Particular solutions in a convex pentagon

The vertices are A(0, 0), B(3, 0), C(4, 1), D(3, 2) and E(2, 2), anticlockwise. Enclose the lowest eigenvalues of the continuum −∇² with hard walls.

Bounds are rounded outwards (lower ones down, upper ones up), and the relative error ε is rounded up.

In polar coordinates about a corner, with θ = 0 on the next side and continuous across the polygon, write [ν] = J_ν(2.09r) sin νθ. If ν is a multiple of 180°/angle, this vanishes on both adjacent sides. The sum u of the terms below solves −∇²u = 2.09²u exactly, and is fitted to be small on the walls. Every fit starts from an accurate finite-element estimate of the level.

corner | angle | terms | r, θ at (2.4, 1) | value there
A | 45° | −2.17[4] | 2.600, 22.6° | −0.86463
B | 135° | 1.31[4/3] − 1.45[8/3] − 0.3[4] − 5.28[16/3] | 1.166, 76.0° | 0.81951
C | 90° | −2.19[2] + 1.48[4] | 1.600, 45.0° | −1.03964
D | 135° | 1.57[4/3] + 0.53[8/3] − 4.09[4] − 0.96[16/3] | 1.166, 59.0° | 1.11862
E | 135° | 1.74[4/3] − 0.85[8/3] − 0.61[4] + 3.21[16/3] | 1.077, 66.8° | 0.96558

side | u at its midpoint, corner by corner | proved bound on its size along the side
AB | −0.3338 + 0.7615 − 0.4279 = −0.0002 | 0.015
BC | −0.0629 − 0.5423 + 0.6082 = 0.0030 | 0.013
CD | 0.2067 − 0.4939 + 0.2907 = 0.0035 | 0.0082
DE | −0.2168 + 0.3133 − 0.0919 = 0.0046 | 0.0057
EA | 0.8499 + 0.6269 − 1.4877 = −0.0109 | 0.017

On the disc of radius 0.95 about (2.4, 1), the angular mean of u is 0.999 J₀(2.09r), whose square integrates to 0.999²π×0.95²(J₀² + J₁²), with J₀ = 0.232 and J₁ = 0.578 at the rim. So ‖u‖ ≥ 1.04. Then ε = (wall maximum)√area/‖u‖ ≤ 0.017√5/1.04 ≤ 0.037, and Moler–Payne puts a level between 2.09²/(1 ± ε), in [4.21, 4.54]. It is λ₁, since finite elements prove λ₂ ≥ 8.88. Longer sums, with the wavenumber refitted, give:

terms | relative error ε | lower | upper | time
16 | 0.0093 | 4.352 | 4.435 | 0.1 s
24 | 0.00019 | 4.3930 | 4.3948 | 0.1 s
32 | 9.9×10⁻⁶ | 4.393823 | 4.393911 | 0.2 s
40 | 1.6×10⁻⁷ | 4.3938662 | 4.3938677 | 0.2 s

With one corner left out and all 32 terms placed at the others, ε is 0.020 without B (ν = 4/3), 0.020 without E (ν = 4/3), 0.017 without D (ν = 4/3), 1.6×10⁻⁵ without A (ν = 4) and 8.7×10⁻⁶ without C (ν = 2).

Higher levels are enclosed in the same way, and numbered by finite-element bounds on their neighbours.

level | the one before ≤ | the next ≥ | ε, 40 terms | enclosure
2 | 4.40 | 12.6 | 1.6×10⁻⁶ | 8.953769 to 8.953798
3 | 8.96 | 14.4 | 2.8×10⁻⁶ | 12.753078 to 12.753150
4 | 12.8 | 19.8 | 3.3×10⁻⁶ | 14.653064 to 14.653162